The anatomy of a DQG certificate for singlet MgSi, (6e, 8o)

The bond length is set to 2.54 Å. H is the Coulomb Hamiltonian of 6 electrons in the 8 natural orbitals of a ¹B₂ CASSCF/def2-TZVP solution, with 10 inner orbitals (6 a₁, 2 b₁, 2 b₂) kept full. This finite model is defined by its integrals in double precision, and its lower bounds say nothing about the continuum.

Orbitals (C2v labels; main atomic weights; outer means beyond the valence shells):
1 (a₁): σ; Si 3s 64%, Mg 3s 17%
2 (a₁): σ on Si; Si 3p 56%, Si 3s 32%
3 (b₂): Si 3pπ
4 (a₁): σ on Mg; Mg 3s 58%, Mg 3p 26%
5 (b₁): Si 3pπ
6 (b₁): outer Si dπ
7 (a₁): outer Si d
8 (b₂): outer Si dπ

The determinant Φ with occupations |22200000⟩ lies at −488.3002 hartree. E is H's lowest singlet eigenvalue, in millihartree (mEh) from there, and −E will be called the correlation energy. Which spin and symmetry blocks of the D, Q and G conditions carry the lower bound, and which squares hold its slack?

Energy bounds are rounded outwards (lower ones down, upper ones up). The gaps and percentages that follow come from the printed numbers, except the channels' shares in Φ and Ψ, which are rounded to add up to 100%.

⟨H⟩ is linear in the one- and two-electron density matrices (the moments), so its minimum under conditions that every state obeys is a lower bound, here certified in interval arithmetic. The minimizing moments are called the optimum. With annihilators a, occupations n = a†a and their total N, ⟨B†B⟩ ≥ 0 for any linear combination B of monomials aa (D), a†a† (Q) or a†a (G). For aaa (T1) or a†aa (T2), the three-electron terms cancel in ⟨B†B + BB†⟩ ≥ 0. T2′ is ⟨B†B + CC†⟩ ≥ 0, where C is of type a†aa and B adds single annihilators to it. The moments are spin-invariant, and obey the sum rules ⟨X(N − 6)⟩ = ⟨XS_z⟩ = 0 for X = 1 or a†a. So the 6 electrons form 6 singlet and 9 triplet pairs, and the 10 holes 15 and 30. The singlet operators are P(p,q) = (a_p↑a_q↓ + a_q↑a_p↓)/√2, P(p,p) = a_p↑a_p↓ and C(p,q) = (a†_p↑a_q↑ + a†_p↓a_q↓)/√2, and the triplets are represented by R(p,q) = a_p↑a_q↑ and M(p,q) = a†_p↑a_q↓. Each condition thus splits into a singlet and a triplet channel, which are matrices with a row for each operator.

Full CI (288 ¹B₂ functions) gives a state Ψ with the leading weights |22110000⟩ 0.914, |20112000⟩ 0.023, |11111100⟩ 0.0088, |02112000⟩ 0.0066, |21110010⟩ 0.0058, |02111100⟩ 0.0044 and occupations 1.949, 1.898, 0.999, 0.996, 0.085, 0.028, 0.025, 0.020. By symmetry Φ has no weight in it, so the correlation energy here includes a change of configuration. Another singlet lies only about 25 mEh higher, so an optimum may resemble a mixture of states more than Ψ. Ψ proves E ≤ −195.981 and is numerically exact, so a lower bound's gap to that is its own slack. DQG gives E ≥ −220.8 in 0.3 s, a gap of 24.819 mEh, or 13% of the correlation energy.

The multipliers found write H − L = Σ w B†B, with L the bound and w ≥ 0 in mEh, up to the sum rules and the spin average. So in Φ the squares add up to −L = 220.8 mEh. These are the largest, with the leading terms of each normalized B (all such details are uncertified).
block | terms of B that annihilate Φ | its other terms | w | ⟨B†B⟩ in Φ | product
G singlet A₁ | 0.66 C(4,4) − 0.41 C(1,4) − 0.31 C(2,7) + … | −0.28 C(1,1) − 0.12 C(3,3) − 0.04 C(7,2) + … | 197 | 0.28 | 55.2
Q singlet A₁ | −0.45 P†(2,4) − 0.34 P†(1,4) + 0.29 P†(2,2) + … | 0.72 P†(4,4) + … | 92.8 | 0.52 | 48.3
G singlet A₁ | 0.48 C(2,7) + 0.47 C(3,8) + 0.35 C(1,2) + … | −0.24 C(2,2) + 0.16 C(1,1) + 0.11 C(8,3) + 0.08 C(7,2) − 0.06 C(4,2) + … | 634 | 0.048 | 30.4
G singlet B₁ | 0.59 C(1,5) + 0.58 C(2,6) − 0.38 C(2,5) + … | 0.16 C(5,1) − 0.11 C(5,2) + 0.11 C(6,2) + 0.07 C(6,1) | 317 | 0.053 | 16.8
That is 68% of the sum.

In Ψ they add up to the gap, and the bound would be exact if every B annihilated Ψ. These are the largest there.
block | terms of B that annihilate Φ | its other terms | w | ⟨B†B⟩ in Ψ | product
G singlet B₂ | 0.58 C(2,8) − 0.57 C(3,7) + 0.45 C(1,3) + … | −0.12 C(7,3) + 0.10 C(8,2) + 0.03 C(8,1) + … | 428 | 0.0066 | 2.82
G singlet A₁ | 0.48 C(2,7) + 0.47 C(3,8) + 0.35 C(1,2) + … | −0.24 C(2,2) + 0.16 C(1,1) + 0.11 C(8,3) + 0.08 C(7,2) − 0.06 C(4,2) + … | 634 | 0.0040 | 2.54
G triplet A₁ | 0.76 M(1,1) − 0.36 M(8,8) + 0.24 M(2,7) + … | −0.03 M(4,2) − 0.02 M(4,1) − 0.02 M(7,2) + … | 128 | 0.011 | 1.41
G triplet A₁ | 0.68 M(1,2) + 0.55 M(5,6) − 0.31 M(2,2) + … | −0.04 M(4,1) + 0.03 M(4,2) − 0.02 M(7,2) − 0.02 M(8,3) | 217 | 0.0062 | 1.35
That is 33% of the sum.

Each channel's share of those two sums, over all its squares before rounding, and the bound without it:
channel | rows | in Φ | in Ψ | E ≥ without it | factor on the gap
D singlet | 36 | 12% | 18% | −235.7 | ×1.60
D triplet | 28 | < 1% | 8% | −226.4 | ×1.23
Q singlet | 36 | 32% | 9% | −227.0 | ×1.25
Q triplet | 28 | < 1% | < 1% | −220.8 | ×1.00
G singlet | 64 | 54% | 45% | −412 | ×8.70
G triplet | 64 | 2% | 20% | −226.8 | ×1.24

Without the G singlet, the optimum violates G, for example on orbitals 1 [σ], 2 [σ on Si], 3 [Si 3pπ] and 8 [outer Si dπ]. Take B₁ = a†₈↑a₂↑, B₂ = a†₁↑a₃↑ and B₃ = a†₁↓a₃↓.
rounded mean of | Ψ | optimum
B₁†B₁ = n₂↑(1−n₈↑) = n₂↑ − n₂↑n₈↑ | 0.947 | 0.665
B₂†B₂ = (1−n₁↑)n₃↑ = n₃↑ − n₁↑n₃↑ | 0.015 | 0.019
B₃†B₃ = (1−n₁↓)n₃↓ = n₃↓ − n₁↓n₃↓ | 0.015 | 0.019
B₁†B₂ = a†₂↑a₈↑a†₁↑a₃↑ = a†₁↑a†₂↑a₈↑a₃↑ | −0.013 | −0.149
B₁†B₃ = a†₂↑a₈↑a†₁↓a₃↓ = a†₁↓a†₂↑a₈↑a₃↓ | −0.024 | −0.145
B₂†B₃ = a†₃↑a₁↑a†₁↓a₃↓ = −a†₁↓a†₃↑a₃↓a₁↑ | 0.002 | −0.035
For B = B₁ + 2B₂ + 2B₃, the last column gives ⟨B†B⟩ = 0.665 + 4×0.019 + 4×0.019 − 4×0.149 − 4×0.145 − 8×0.035 = −0.639, against 0.935 in Ψ.

Without the D singlet, the optimum violates D, for example on orbitals 3, 5 [Si 3pπ]. Take B₁ = a₃↓a₃↑ and B₂ = a₅↓a₅↑.
rounded mean of | Ψ | optimum
B₁†B₁ = n₃↑n₃↓ | 0.005 | 0.168
B₂†B₂ = n₅↑n₅↓ | 0.034 | 0.041
B₁†B₂ = a†₃↑a†₃↓a₅↓a₅↑ | 0.000 | −0.190
In the last column the cross term's size exceeds the Cauchy–Schwarz limit √(0.168×0.041) = 0.083. For B = B₁ + B₂, ⟨B†B⟩ = 0.168 + 0.041 − 2×0.190 = −0.171, against 0.039 in Ψ.

Without the Q singlet, the optimum violates Q, for example on orbitals 2 [σ on Si] and 3 [Si 3pπ]. Take B₁ = a†₂↑a†₂↓ and B₂ = a†₃↑a†₃↓.
rounded mean of | Ψ | optimum
B₁†B₁ = (1−n₂↑)(1−n₂↓) = 1 − n₂↑ − n₂↓ + n₂↑n₂↓ | 0.037 | 0.031
B₂†B₂ = (1−n₃↑)(1−n₃↓) = 1 − n₃↑ − n₃↓ + n₃↑n₃↓ | 0.006 | 0.017
B₁†B₂ = a₂↓a₂↑a†₃↑a†₃↓ = a†₃↑a†₃↓a₂↓a₂↑ | 0.000 | −0.078
In the last column the cross term's size exceeds the Cauchy–Schwarz limit √(0.031×0.017) = 0.023. For B = B₁ + B₂, ⟨B†B⟩ = 0.031 + 0.017 − 2×0.078 = −0.108, against 0.043 in Ψ.

Without the G triplet, the optimum violates G, for example on orbitals 1 [σ] and 2 [σ on Si]. Take B₁ = a†₂↑a₂↓ and B₂ = a†₁↑a₂↓.
rounded mean of | Ψ | optimum
B₁†B₁ = (1−n₂↑)n₂↓ = n₂↓ − n₂↑n₂↓ | 0.014 | 0.035
B₂†B₂ = (1−n₁↑)n₂↓ = n₂↓ − n₁↑n₂↓ | 0.019 | 0.006
B₁†B₂ = −n₂↓a†₁↑a₂↑ | 0.004 | 0.034
In the last column the cross term's size exceeds the Cauchy–Schwarz limit √(0.035×0.006) = 0.014. For B = B₁ − B₂, ⟨B†B⟩ = 0.035 + 0.006 − 2×0.034 = −0.027, against 0.025 in Ψ.

Without the D triplet, the optimum violates D, for example on orbitals 3 [Si 3pπ] and 8 [outer Si dπ]. For B = a₈↑a₃↑, B†B = n₃↑n₈↑ has the mean 0.005 in Ψ, but −0.010 in that optimum.

Dropping a single symmetry block of G gives these lower bounds, and factors on the gap.
symmetry | rows | singlet | triplet
A₁ | 24 | −359.9 (×6.60) | −225.3 (×1.18)
A₂ | 8 | −221.2 (×1.02) | −220.9 (×1.00)
B₁ | 16 | −250.6 (×2.20) | −221.2 (×1.02)
B₂ | 16 | −260.6 (×2.60) | −221.8 (×1.04)

Adding three-index channels to DQG, one at a time:
added | rows | E ≥ | gap closed | seconds
T1 doublet | 168 | −212.29 | 34% | 0.6
T1 quartet | 56 | −220.2 | 2.4% | 0.4
T2′ doublet | 520 | −197.334 | 95% | 2.8
T2′ quartet | 224 | −209.30 | 46% | 0.7
all four | 968 | −197.322 | 95% | 3.6